Barta bounds for the 5fφ level of NLi⁹⁺ at R = 4

An electron in ℝ³ has H = −½Δ − 7/r_A − 3/r_B in atomic units, with A and B fixed 4 apart. With ξ = (r_A+r_B)/4 and η = (r_B−r_A)/4, 5fφ is ρ³e^(3iφ)f(ξ)g(η), in cylindrical ρ and φ, where f has one node and g has no node. We enclose its energy E without any integral.

Bounds are rounded outwards (lower ones down, upper ones up). Gaps come from the printed bounds.

For E = −(1/8)p², 2r_Ar_B(H−E) acts on fg as the sum of
X = −(ξ²−1)∂² − 8ξ∂ + p²(ξ²−1) − 40ξ and Y = −(1−η²)∂² + 8η∂ + p²(1−η²) − 16η.
X's second eigenvalue α and Y's lowest β grow with p and cancel at 5fφ, so α + β ≥ 0 at some p proves E ≥ −(1/8)p². Barta's inequality, applied between the nodes, keeps them within the ranges of Xf/f and Yg/g for trial functions with the right numbers of nodes. These ratios have poles unless Xf and Yg vanish at the nodes.

From below, take p = 3.5, t = (ξ−1)/(ξ+1) in [0,1), and f = (ξ+1)^(1.72) e^(−3.5ξ)h(t). Then Xf/f has the term (7×5.72 − 40)ξ ≥ 0.04, and the rest is −18.92 − 8.1184t − [t(1−t)²h″ + (4 − 12.56t − 5.44t²)h′]/h. Put h = (t−0.286)exp(∫v dt) with v = ℓ + (t−0.286)(−0.02), where ℓ ≈ 0.1273 has the least degree that makes Xf vanish at 0.286. That makes the rest
−5.4662 − 0.4485t + 0.1387t² − 0.0775t³ + 0.0061t⁴ − 0.0004t⁵,
which runs from −5.4662 at t = 0 to −5.8478 at 1. Adding the ξ term's 0.04, α ≥ −5.808.
Put g = exp(∫v dη) with v = 2.13 + 0.86η. Then Yg/g = 12.25 − 16η − 12.25η² − (1−η²)(5.3969 + 3.6636η + 0.7396η²) + 8η(2.13 + 0.86η)
= 6.8531 − 2.6236η − 0.7127η² + 3.6636η³ + 0.7396η⁴,
whose turning and end values are 5.8400 at η = −1, 7.5859 at −0.45, 5.8653 at 0.52 and 7.9200 at 1. So β ≥ 5.840, α + β ≥ 0.032, and E ≥ −(1/8)(3.5)² ≥ −1.532. Here and below, coefficients are shown rounded, but each step and value uses the exact ones.

From above, take p = 3.46, and f = (ξ+1)^(1.78) e^(−3.46ξ)h(t). Then Xf/f has the term (6.92×5.78 − 40)ξ ≤ −0.0024, and the rest is −19.4376 − 8.5084t − [t(1−t)²h″ + (4 − 12.28t − 5.56t²)h′]/h. Put h = (t−0.291)exp(∫v dt) with v = ℓ + (t−0.291)(−0.03), where ℓ ≈ 0.1514 has the least degree that makes Xf vanish at 0.291. That makes the rest
−6.3326 − 0.2795t + 0.1002t² − 0.1226t³ + 0.0114t⁴ − 0.0009t⁵,
which runs from −6.3326 at t = 0 to −6.6239 at 1. Adding the ξ term's −0.0024, α ≤ −6.334.
Put g = exp(∫v dη) with v = 2.41 + 0.34η. Then Yg/g = 11.9716 − 16η − 11.9716η² − (1−η²)(6.1481 + 1.6388η + 0.1156η²) + 8η(2.41 + 0.34η)
= 5.8235 + 1.6412η − 3.2191η² + 1.6388η³ + 0.1156η⁴,
whose turning and end values are −0.5600 at η = −1, 6.0756 at 0.35, 5.9595 at 0.85 and 6.0000 at 1. So β ≤ 6.076, α + β ≤ −0.258, and E ≤ −(1/8)(3.46)² ≤ −1.496.

At p = 3.5, α's floor −5.808 becomes −13.63 with the node 0.286 at 0.276, −8.05 with the node 0.286 at 0.296 and −5.64 without the coefficient −0.02. At p = 3.5, β's floor 5.840 becomes −9.12 without the coefficient 2.13 and −1.04 without the coefficient 0.86. A floor can rise here because the certificate's numbers were rounded. Without (ξ+1)^(1.72), Xf/f would fall like −12ξ and give no bound.

Tuning p, the nodes and the polynomials in the two exponents, of the listed degrees in t and η, gives these bounds on E. It starts from a fit to the finite-difference results below. The slack is how far the floors lie under α and β at the true p.
degrees | lower | upper | gap/(−E) | slack under α, β | time
1, 0 | −2.65 | −1.16 | 99% | 0.01, 22 | 70 ms
1, 1 | −1.77 | −1.49 | 19% | 0.01, 6 | 90 ms
2, 2 | −1.520 | −1.507 | 0.86% | 0.002, 0.3 | 90 ms
2, 3 | −1.5113 | −1.5094 | 0.13% | 0.002, 0.05 | 80 ms
3, 4 | −1.509779 | −1.509697 | 0.0054% | 6×10⁻⁶, 0.001 | 90 ms
4, 6 | −1.5097402 | −1.5097341 | 0.00040% | <10⁻⁶, 5×10⁻⁵ | 0.2 s
5, 8 | −1.50973829 | −1.50973818 | 7.3×10⁻⁶% | <10⁻⁶, 2×10⁻⁶ | 0.4 s

Finite differences, uncertified, give E ≈ −1.50974 and α = −β ≈ −6.064, with f vanishing at t ≈ 0.289. At degree 2, the best Yg/g touches its floor at −1.00 (weight 0.06) and 0.52 (weight 0.94), the weights being the Lagrange multipliers of the search for the highest floor. As a distribution these have ⟨η⟩ = 0.43 and ⟨η²⟩ = 0.31, against the true 0.46 and 0.28.